A wire network of six cells at flux 1/4 per square

· 1 2 3
4 5 6 ·

Equal digits mark the unit squares of one cell, and thin wires follow the cells' outlines. With f = 1/4 flux quanta per square, bound the lowest eigenvalue λ of (−i d/ds − a)², where a is the vector potential along a wire and junctions are Kirchhoff. In a superconductor, λ sets the Little–Parks shift of Tc.

Bounds are rounded outwards (lower ones down, upper ones up). Percentages come from the printed bounds.

From the picture's lower left corner, the junctions are at A(2, 2), B(3, 2), C(1, 1), D(2, 1), E(3, 1), F(1, 0), G(2, 0). A ring of length P whose flux is δ from an integer costs at least (2πδ/P)². Share out each wire's kinetic energy among rings:

cells enclosed | wires | P | flux | level | share | share×level ≥
1 | AC AD CD | 4 | 1/4 | π²/64 | 3/10 | 0.046
3 | BE BE′ | 4 | 1/4 | π²/64 | 1/2 | 0.077
4 | CF CF′ | 4 | 1/4 | π²/64 | 1/2 | 0.077
6 | DE DG EG | 4 | 1/4 | π²/64 | 3/10 | 0.046
1, 2 | AB AC BE CD DE | 6 | 1/2 | π²/36 | 1/5 | 0.054
1, 5 | AC AD CF DG FG | 6 | 1/2 | π²/36 | 1/5 | 0.054
2, 3 | AB AD BE′ DE | 6 | 1/2 | π²/36 | 3/10 | 0.082
2, 6 | AB AD BE DG EG | 6 | 1/2 | π²/36 | 1/5 | 0.054
4, 5 | CD CF′ DG FG | 6 | 1/2 | π²/36 | 3/10 | 0.082
5, 6 | CD CF DE EG FG | 6 | 1/2 | π²/36 | 1/5 | 0.054
1, 2, 3, 4, 5, 6 | AB AC BE′ CF′ EG FG | 12 | 3/2 | π²/144 | 1/5 | 0.013

No wire's shares may exceed 1 in all, and each wire collects share×level from every ring through it. The phase θ is for later.

wire | cells beside it | ℓ | θ = 2πf∫x dy | share used | cost per probability
AB | 2 | 1 | 0 | 9/10 | 0.054 + 0.082 + 0.054 + 0.013 = 0.203
AC | 1 | 2 | −π/2 | 9/10 | 0.046 + 0.054 + 0.054 + 0.013 = 0.167
AD | 1, 2 | 1 | −π | 1 | 0.046 + 0.054 + 0.082 + 0.054 = 0.236
BE | 2, 3 | 1 | −3π/2 | 9/10 | 0.077 + 0.054 + 0.054 = 0.185
BE′ | 3 | 3 | −2π | 1 | 0.077 + 0.082 + 0.013 = 0.172
CD | 1, 5 | 1 | 0 | 1 | 0.046 + 0.054 + 0.082 + 0.054 = 0.236
CF | 4, 5 | 1 | −π/2 | 9/10 | 0.077 + 0.054 + 0.054 = 0.185
CF′ | 4 | 3 | 0 | 1 | 0.077 + 0.082 + 0.013 = 0.172
DE | 2, 6 | 1 | 0 | 1 | 0.046 + 0.054 + 0.082 + 0.054 = 0.236
DG | 5, 6 | 1 | −π | 1 | 0.046 + 0.054 + 0.054 + 0.082 = 0.236
EG | 6 | 2 | −3π/2 | 9/10 | 0.046 + 0.054 + 0.054 + 0.013 = 0.167
FG | 5 | 1 | 0 | 9/10 | 0.054 + 0.082 + 0.054 + 0.013 = 0.203

The cheapest wire bounds the whole, so λ ≥ 0.167, set by AC and EG. From above, London's trial state has constant modulus. If its phase winds (0, 0, 0, 0, 1, 0) times around the cells, its loop currents 2πj obey Kirchhoff's equations, with lengths as resistances and winding − flux as the source:

4j₁ − j₂ − j₅ = −1/4
−j₁ + 4j₂ − j₃ − j₆ = −1/4
−j₂ + 4j₃ = −1/4
4j₄ − j₅ = −1/4
−j₁ − j₄ + 4j₅ − j₆ = 1 − 1/4
−j₂ − j₅ + 4j₆ = −1/4

Thus j ≈ (−0.0511, −0.1106, −0.0902, −0.0235, 0.1561, −0.0511), and Σj×(right side) ≈ 0.1987. Times 4π², over the total length 18, this gives λ ≤ 0.4358. The windings (0, 0, 0, 0, 0, 0) give the next-lowest value, 0.4424.

Solving on each wire gives an exact count. The levels below k² number Σ⌊kℓ/π⌋ plus the negative pivots of the Hermitian matrix with diagonal Σ cot kℓ and off-diagonals −Σexp(iθ)/sin kℓ.

Here every kℓ is below π, so only the pivots count.

k | pivots, A to G | count
0.5556 | 3.72, 2.16, 3.13, 3.68, 0.888, 1.02, 0.0035 | 0
0.5557 | 3.72, 2.16, 3.13, 3.68, 0.886, 1.02, −0.0015 | 1

The count gives 0.30869 ≤ λ ≤ 0.30881. The rings reach 54% of that upper bound, and London's exceeds it by 41%.

The three methods at this and other fields:

flux f | rings' bound, best shares | λ | London's bound | windings
1/12 | 0.0304 | 0.0487 to 0.0488 | 0.0492 | (0, 0, 0, 0, 0, 0)
1/6 | 0.111 | 0.189 to 0.190 | 0.197 | (0, 0, 0, 0, 0, 0)
1/4 | 0.177 | 0.30869 to 0.30881 | 0.436 | (0, 0, 0, 0, 1, 0)
1/3 | 0.143 | 0.408 to 0.409 | 0.521 | (0, 1, 0, 0, 1, 0)
5/12 | 0.248 | 0.429 to 0.430 | 0.498 | (0, 1, 0, 0, 1, 0)
1/2 | 0.312 | 0.497 to 0.498 | 0.574 | (0, 1, 0, 0, 1, 0)